Nucleation of superconductivity in a film in a reversing magnetic field

The linearized Ginzburg–Landau operator H = −∂²/∂x² + (−i∂/∂y − A(x))² + V(x) acts in the continuum strip, with ∂ψ/∂x = 0 at x = 0 and ∂ψ/∂x = −½ψ at x = 2.5. The field B = A′ is 1 for 0 < x < 1.5 and −2 for 1.5 < x < 2.5, and A(0) = 0. V is −0.5 for 0 < x < 1.5, and otherwise 0. Enclose E, the bottom of the spectrum.

Bounds are rounded outwards (lower ones down, upper ones up), and the least values of G and the parabolas' minima are rounded down. Gaps come from the printed numbers.

Here A = x and −2x + 4.5 in turn. For ψ = e^(iky)f(x), the potential for f is (A − k)² + V, with lowest level E(k).

From above, take f = 63 − 4x − 4x² on 0 < x < 2.5.
x | ∫f² | ∫f′² | ∫Af² | ∫A²f²
0 to 1.5 | 49023/10 | 168 | 134379/40 | 892053/280
1.5 to 2.5 | 22928/15 | 1216/3 | 15304/15 | 120716/105
The best k is ⟨A⟩ ≈ 0.68105, with energy 0.0892 + 0.6742 − 0.4638 − 0.3202 (the last from V and the boundary), so E ≤ −0.020.

At k = 0.7, for any continuous F, expanding ∫(f′ + Ff)² ≥ 0 bounds E(k) by the least of G = F′ − F² + (A − 0.7)² + V.
x | F | G | least
0 to 0.25 | 0.16x | 0.15 − 1.4x + 0.9744x² | −0.140
0.25 to 0.5 | −0.04 + 0.32x | 0.3084 − 1.3744x + 0.8976x² | −0.155
0.5 to 0.75 | −0.08 + 0.4x | 0.3836 − 1.336x + 0.84x² | −0.146
0.75 to 1 | −0.08 + 0.4x | 0.3836 − 1.336x + 0.84x² | −0.148
1 to 1.25 | −0.04 + 0.36x | 0.3484 − 1.3712x + 0.8704x² | −0.153
1.25 to 1.5 | 0.16 + 0.2x | 0.1644 − 1.464x + 0.96x² | −0.166
1.5 to 1.75 | 0.52 − 0.04x | 14.1296 − 15.1584x + 3.9984x² | −0.153
1.75 to 2 | 0.38 + 0.04x | 14.3356 − 15.2304x + 3.9984x² | −0.169
2 to 2.25 | 0.38 + 0.04x | 14.3356 − 15.2304x + 3.9984x² | −0.132
2.25 to 2.5 | 1.37 − 0.4x | 12.1631 − 14.104x + 3.84x² | −0.131
The boundary terms have the right sign, as F(0) = 0 ≥ 0 and F(2.5) = 0.37 ≤ 0.5, so E(0.7) ≥ −0.169, against an uncertified estimate of −0.037.

A ranges from −0.5 to 1.5, and beyond those k the potential only rises. In between, E(k) − k² is a minimum of functions linear in k, so it's concave and lies above its chords. Fine step potentials bound E(k) at each node:
k | E(k) ≥ | parabola below E back to the last node (rounded) | its minimum
−0.5 | 1.142 | – | –
0.6 | −0.035 | k² − 1.1700k + 0.3070 | −0.036 at 0.59
0.8 | −0.023 | k² − 1.3400k + 0.4090 | −0.040 at 0.67
1.5 | 0.565 | k² − 1.4600k + 0.5050 | −0.023 at 0.8
The weakest stretch, 0.6 to 0.8, gives E ≥ −0.040.

Finite elements at k = 0.664 give E ≤ −0.038260. Adding nodes where the bound is weakest, with each E(k) bounded to five places:
nodes | weakest k | lower | gap/max abs(B) | seconds
2 | 0.64 | −0.17 | 0.066 | 0.05
4 | 0.67 | −0.0396 | 6.7e-4 | 0.08
6 | 0.66 | −0.038326 | 3.3e-5 | 0.1
With 6 nodes, the parabolas stay above the unrounded upper bound outside [0.6, 0.8], so any minimizing k lies there.

At k = 0.664, ⟨x⟩ ≈ 0.88, ⟨(A − k)²⟩ ≈ 0.195 and E″ ≈ 1.7, and the regions hold 0.8188 and 0.1812 of the state (uncertified).